Bounds on the charge gap of an acyclic C₁₃H₁₅ radical in the extended Hubbard model

The molecule is C₁₃H₁₅, with the SMILES [CH2]C(=C)C=C(C=C)C(C=C)=CC=C. Its 13 carbons, numbered in that order, have one π orbital each, and the 12 bonds are 1–2–3, 4–5–6–7, 8–9–10, 11–12–13, 2–4, 5–8 and 8–11. The Hamiltonian is H = −t Σ hᵢⱼ + U Σ nᵢ↑nᵢ↓ + V Σ (nᵢ − 1)(nⱼ − 1), where hᵢⱼ = Σσ (c†ᵢσ cⱼσ + h.c.) hops along a bond. Here t = 1, U = 4 and V = 1 on the bonds, so energies are in units of t.

E(N) is the lowest energy of this finite lattice model with N π electrons and any spin. We bound Δ = E(14) + E(12) − 2E(13), the model's ionization energy less its electron affinity.

Bounds are rounded outwards (lower ones down, upper ones up). Differences and percentages come from the printed numbers.

The Hückel levels are ±2.2152, ±1.7584, ±1.4142, ±1.2137, ±0.6492, ±0.3258 and 0, so 13 free electrons leave an open shell, with one in the orbital at 0. Atom by atom, the frontier orbital is (0.71, 0, −0.71, 0, 0, 0, 0, 0, 0, 0, 0, 0, 0) at 0. The graph is bipartite, so particle–hole symmetry gives E(14) = E(12) + 4.

energy | N = 12 | N = 13 | N = 14 | second difference
free electrons | −15.1530 | −15.1530 | −15.1530 | 0.0000
best determinant found (upper bounds) | −7.852 | −6.874 | −3.852 | 2.044
matrix-product state (upper bounds) | −9.190 | −8.084 | −5.190 | 1.788

To prove Δ > 0, lower bounds on E(12) and E(14) must add up to more than 2×(−8.084) = −16.168. For each N we minimize ⟨H⟩ over moments for which ⟨A†B⟩ is a positive semidefinite matrix and ⟨A†(Σnᵢ − N)⟩ = 0, averaging over the symmetry (1↔3), and verify the dual solution in interval arithmetic. For N = 13 every multiplet has a member with total Sᶻ = ½, so that is fixed too. Rung 0 draws A and B from 1, cᵢσ, nᵢ, nᵢ↑nᵢ↓, cᵢ↑cᵢ↓ and the spins Sᵢ, and each later rung adds a family, all together with adjoints, spin-rotated images and i ↔ j.

rung | added | most moments | seconds | E(12) ≥ | E(13) ≥ | E(14) ≥ | Δ ≥ | Δ ≤
0 | – | 559 | 0.7 | −15.670 | −15.154 | −11.670 | −11.172 | 15.928
1 | nᵢ↓cᵢ↑ on the 13 atoms | 759 | 1.2 | −12.179 | −10.536 | −8.179 | −4.190 | 6.692
2 | c†ᵢσ cⱼσ′ and cᵢσ cⱼσ′ on the 12 bonds | 1753 | 9.1 | −10.390 | −8.825 | −6.390 | −0.612 | 3.270
3 | Sᶻᵢcⱼ↑ + S⁻ᵢcⱼ↓ on the 12 bonds | 2370 | 18 | −10.018 | −8.501 | −6.018 | 0.132 | 2.622
4 | nᵢcⱼ↑ on the 12 bonds | 3343 | 51 | −9.877 | −8.431 | −5.877 | 0.414 | 2.482

Rung 3 is the first to prove Δ > 0. By the last, 13 electrons are favoured over both 12 and 14 for every chemical potential between −8.084 + 9.877 = 1.793 and −5.877 + 8.084 = 2.207. The last brackets on the three energies are 0.687, 0.347 and 0.687 wide, which makes that on Δ 2.068 wide, or 116% of the trial states' |Δ|.

Rung 3 gives these bounds when it is told less about the sector.

rung 3 with | E(12) ≥ | E(13) ≥ | E(14) ≥ | Δ ≥ | Δ ≤
no condition on Sᶻ | −10.018 | −8.528 | −6.018 | 0.132 | 2.676
only ⟨Σnᵢ⟩ = N | −10.018 | −8.528 | −6.018 | 0.132 | 2.676

These are some of the last rung's uncertified moments, with the symmetry-averaged trial states' in brackets.

moment | N = 12 | N = 13 | N = 14
⟨n₁⟩ | 0.924 (0.954) | 1.000 (1.000) | 1.076 (1.046)
⟨n₂⟩ | 0.923 (0.965) | 1.000 (1.000) | 1.077 (1.035)
⟨n₄⟩ | 0.895 (0.857) | 1.000 (1.000) | 1.105 (1.143)
⟨n₅⟩ | 0.902 (0.876) | 1.000 (1.000) | 1.097 (1.124)
⟨n₆⟩ | 0.957 (0.970) | 1.000 (1.000) | 1.043 (1.030)
⟨n₇⟩ | 0.938 (0.927) | 1.000 (1.000) | 1.062 (1.073)
⟨n₈⟩ | 0.903 (0.873) | 1.000 (1.000) | 1.097 (1.127)
Σ⟨nᵢ↑nᵢ↓⟩ | 1.143 (1.277) | 1.456 (1.501) | 2.143 (2.277)

For other values of V rung 3 gives:

V | E(12) | E(13) | E(14) | Δ ≥ | trial Δ | Δ ≤
0 | [−8.647, −8.029] | [−7.226, −6.879] | [−4.647, −4.029] | 0.464 | 1.700 | 2.394
0.5 | [−9.275, −8.552] | [−7.810, −7.435] | [−5.275, −4.552] | 0.320 | 1.766 | 2.516
2 | [−12.335, −11.072] | [−10.682, −9.862] | [−8.335, −7.072] | −0.946 | 1.580 | 3.220
4 | [−27.316, −23.439] | [−24.857, −23.496] | [−23.316, −19.511] | −3.640 | 4.042 | 6.764